The ground-state spin of Fe₁₇ as a ring of 17

All 17 sites are Fe³⁺ (s = 5/2). H = Σ J Sᵢ·Sⱼ over 17 bonds (model values, cm⁻¹):
J = 10 on the path 1–2–…–17, 1–17
Without diagonalizing, which total spin from 1/2 to 85/2 has the least energy E(S)? M is the total Sᶻ.

Bounds are rounded outwards (lower ones down, upper ones up). Differences and the percentage come from the printed bounds.

Lieb–Mattis fails on the loop 1–2–3–4–5–6–7–8–9–10–11–12–13–14–15–16–17–1, with its 17 antiferromagnetic bonds. A best collinear state turns 2, 4, 6, 8, 10, 12, 14, 16 down and frustrates 1–17, for an energy −1062.5 + 2×62.5 = −937.5 and |M| = 5/2. A matrix-product state certifies E(1/2) ≤ −1211.5. Any sector with a lower bound above that is out.

Split H − 40M into solvable pieces and their symmetry images, whose minima add up to a lower bound. S(A) sums the spins on the sites A, and a ⊗ b → c gives the sizes of two spins and of their sum. M′ is a piece's own M:
  10 S₁·S₂ − 20M′ is least at 5/2 ⊗ 5/2 → 1: 10×(−7.75) − 20×1 = −97.5 [17 images]
The pieces' fields total 2×20 = 40 on every site. The sum is −17×97.5 = −1657.5, so at M = S, E(S) ≥ −1657.5 + 40S. That reaches −1211.5 at S ≈ 11.15, and excludes S ≥ 23/2.

A moment bound minimizes ⟨H⟩ requiring only ⟨O†O⟩ ≥ 0 for spin polynomials O of a given degree (at degree 3, scalars and vectors on connected sites), and that S² acts as S(S+1) in the moments used. Optimality adds two facts about a sector's lowest state: ⟨[H, Sᵢ·Sⱼ×Sₖ]⟩ = 0, and ⟨[O, [H, O]]⟩ ≥ 0 for O = Σ c Sᵢ·Sⱼ. Certified bounds on E(S) (costs are for S = 1/2), with a dash where one wasn't run:
S | multiplets | degree 1 (8 moments, <0.1 s) ≥ | degree 2 (332, 0.6 s) ≥ | + optimality (332, 1 s) ≥ | + degree 3 (472, 1 s) ≥ | trial ≤
1/2 | 1.8×10¹⁰ | −1461.3 | −1219.3 | −1217.8 | −1214.8 | −1211.5
3/2 | 3.5×10¹⁰ | −1457.8 | −1216.1 | −1214.4 | −1211.5 | −1206.0
5/2 | 5.1×10¹⁰ | −1452.0 | −1210.2 | – | – | –
7/2 | 6.3×10¹⁰ | −1443.9 | −1201.8 | – | – | –
9/2 | 7.3×10¹⁰ | −1433.4 | −1190.7 | – | – | –
11/2 | 7.8×10¹⁰ | −1420.5 | −1177.0 | – | – | –
13/2 | 8.1×10¹⁰ | −1405.4 | −1160.5 | – | – | –
15/2 | 8.0×10¹⁰ | −1387.9 | −1141.4 | – | – | –
17/2 | 7.6×10¹⁰ | −1368.0 | −1119.7 | – | – | –
19/2 | 7.1×10¹⁰ | −1345.9 | −1095.4 | – | – | –
21/2 | 6.3×10¹⁰ | −1321.4 | −1068.6 | – | – | –
The spins not listed are already excluded.

Degree 1 removes none; degree 2 removes S = 5/2 to 21/2; optimality removes none; degree 3 removes none. E(1/2) is enclosed to 3.3 cm⁻¹ (0.27% of 1211.5). The bounds don't decide between S = 1/2 and 3/2. The trial energy for S = 3/2 is 5.5 cm⁻¹ above that for 1/2, and E(3/2) is enclosed to 5.5. The collinear 5/2 is ruled out.

Uncertified, symmetrized ⟨Sᵢ·Sⱼ⟩ at S = 1/2 in the last relaxation (trial state in brackets), for one bond of each symmetry class: −7.15 (−7.13) on 1–2.